The order of the low levels of BHeH⁶⁺ (line, R = 1 bohr)

Two electrons move in the continuum around fixed nuclei: B, He and H lie on a line in that order, with spacing R, where R = 1. In atomic units Ĥ = h₁ + h₂ + 1/r₁₂, with h = −∇²/2 − 5/r_B − 2/r_He − 1/r_H. Energies omit the nuclear repulsion, 2/1 + 10/1 + 5/2 = 14.5. The point group is C∞v, of whose rotations about the z axis only multiples of 45° are used to sort the states. Levels are numbered 1¹Σ⁺, 2¹Σ⁺, … in each sector. How much of their order can be proved?

Bounds are rounded outwards (lower ones down, upper ones up). Gaps come from the printed numbers.

The states of h below −2.33 are counted by the eigenvalues above 1 of its Birman–Schwinger kernel. Expanding that in 1518 Sturmians, with a bound on the rest, shows that eigenvalue number 16 is at most 0.965, so there are only 15: 7×σ + 3×π + δ. Gaussian orbitals |i⟩ approximate those, and 4×σ + 2×π more allow for correlation. Bounds on their residuals prove h ≥ Σ eᵢ|i⟩⟨i| − 2.33(1 − P), where P projects on all 23. These are the main ones used below, with their radius about the centre of charge, their mean inverse distance from each kind of centre (which shows where they sit) and their e:

orbital | √⟨r²⟩ | ⟨1/r_B⟩ | ⟨1/r_He⟩ | ⟨1/r_H⟩ | e
1σ | 0.595 | 4.98 | 1.02 | 0.51 | −15.027
2σ | 0.760 | 1.24 | 2.39 | 0.90 | −7.519
1π | 1.03 | 1.32 | 0.95 | 0.53 | −5.356
3σ | 1.39 | 1.32 | 0.67 | 0.43 | −4.774
4σ | 1.4 | 0.96 | 1.10 | 1.34 | −4.327
5σ | 1.7 | 0.74 | 1.03 | 0.64 | −3.432
2π | 1.5 | 0.79 | 0.87 | 0.69 | −3.432

Without repulsion a configuration has its bare energy, the sum of its e. A state with an electron outside P is only known to lie above −15.027 − 2.33 = −17.357, a ceiling on every bound from these orbitals. Bazley's projection restores part of the repulsion: by Cauchy–Schwarz, 1/r₁₂ is at least the operator that is (Q r₁₂ Q)⁻¹ on a set Q of configurations and 0 elsewhere, so that replacement lowers every level. Here Q holds all 529 products, and the true Ĥ in the same space gives upper bounds (15 s). Each gap is relative to the level's distance below the one-electron ion at −15.023.

level | leading configuration (uncertified) | its bare energy | lower | upper | gap
1¹Σ⁺ | (1σ)² 98% | −15.027 − 15.027 = −30.054 | −27.386 | −27.082 | 2.5%
1³Σ⁺ | 1σ 2σ 99% | −15.027 − 7.519 = −22.546 | −21.525 | −21.505 | 0.31%
2¹Σ⁺ | 1σ 2σ 97% | −15.027 − 7.519 = −22.546 | −21.400 | −21.343 | 0.90%
1³Π | 1σ 1π 97% | −15.027 − 5.356 = −20.383 | −19.283 | −19.246 | 0.88%
1¹Π | 1σ 1π 95% | −15.027 − 5.356 = −20.383 | −19.191 | −19.119 | 1.8%
2³Σ⁺ | 1σ 3σ 97% | −15.027 − 4.774 = −19.801 | −18.808 | −18.779 | 0.77%
3¹Σ⁺ | 1σ 3σ 87% | −15.027 − 4.774 = −19.801 | −18.700 | −18.633 | 1.9%
3³Σ⁺ | 1σ 4σ 95% | −15.027 − 4.327 = −19.354 | −18.607 | −18.581 | 0.73%
4¹Σ⁺ | 1σ 4σ 87% | −15.027 − 4.327 = −19.354 | −18.528 | −18.460 | 2.0%
4³Σ⁺ | 1σ 5σ 96% | −15.027 − 3.432 = −18.459 | −17.776 | −17.730 | 1.7%
5¹Σ⁺ | 1σ 5σ 94% | −15.027 − 3.432 = −18.459 | −17.762 | −17.702 | 2.2%
2³Π | 1σ 2π 98% | −15.027 − 3.432 = −18.459 | −17.754 | −17.693 | 2.3%
2¹Π | 1σ 2π 96% | −15.027 − 3.432 = −18.459 | −17.730 | −17.647 | 3.2%

The same calculation puts every other level at −17.377 or above, so exactly 5·1 + 2·2 + 4·3 + 2·6 = 33 states lie lower, counting each level's spin and spatial degeneracy. The proved order is 1¹Σ⁺ < 1³Σ⁺ < 2¹Σ⁺ < 1³Π < 1¹Π < 2³Σ⁺ < 3¹Σ⁺ < 3³Σ⁺ < 4¹Σ⁺ < {4³Σ⁺, 5¹Σ⁺, 2³Π, 2¹Π}, with overlapping enclosures in braces.

Separate Temple–Lehmann bounds with correlated Gaussians narrow 1¹Σ⁺ to [−27.0979316, −27.0978954], 1³Σ⁺ to [−21.507875, −21.507756], 2¹Σ⁺ to [−21.34998, −21.34956] and 1³Π to [−19.253824, −19.253064].

Where one configuration makes up at least half of both a triplet and a singlet of the same symmetry, the best of these enclosures test Hund's rule. The means are those of the pure configuration in each spin:

configuration | levels | ⟨r₁₂⟩ | ⟨1/r₁₂⟩ | singlet − triplet | lower level
1σ 2σ | 1³Σ⁺, 2¹Σ⁺ | 1.08, 1.03 | 1.06, 1.26 | [0.157776, 0.158315] | triplet
1σ 1π | 1³Π, 1¹Π | 1.01, 0.950 | 1.19, 1.38 | [0.062064, 0.134824] | triplet
1σ 3σ | 2³Σ⁺, 3¹Σ⁺ | 1.13, 1.10 | 1.06, 1.28 | [0.079, 0.175] | triplet
1σ 4σ | 3³Σ⁺, 4¹Σ⁺ | 1.59, 1.57 | 0.810, 0.942 | [0.053, 0.147] | triplet
1σ 5σ | 4³Σ⁺, 5¹Σ⁺ | 1.71, 1.70 | 0.716, 0.739 | [−0.032, 0.074] | undecided
1σ 2π | 2³Π, 2¹Π | 1.60, 1.59 | 0.760, 0.802 | [−0.037, 0.107] | undecided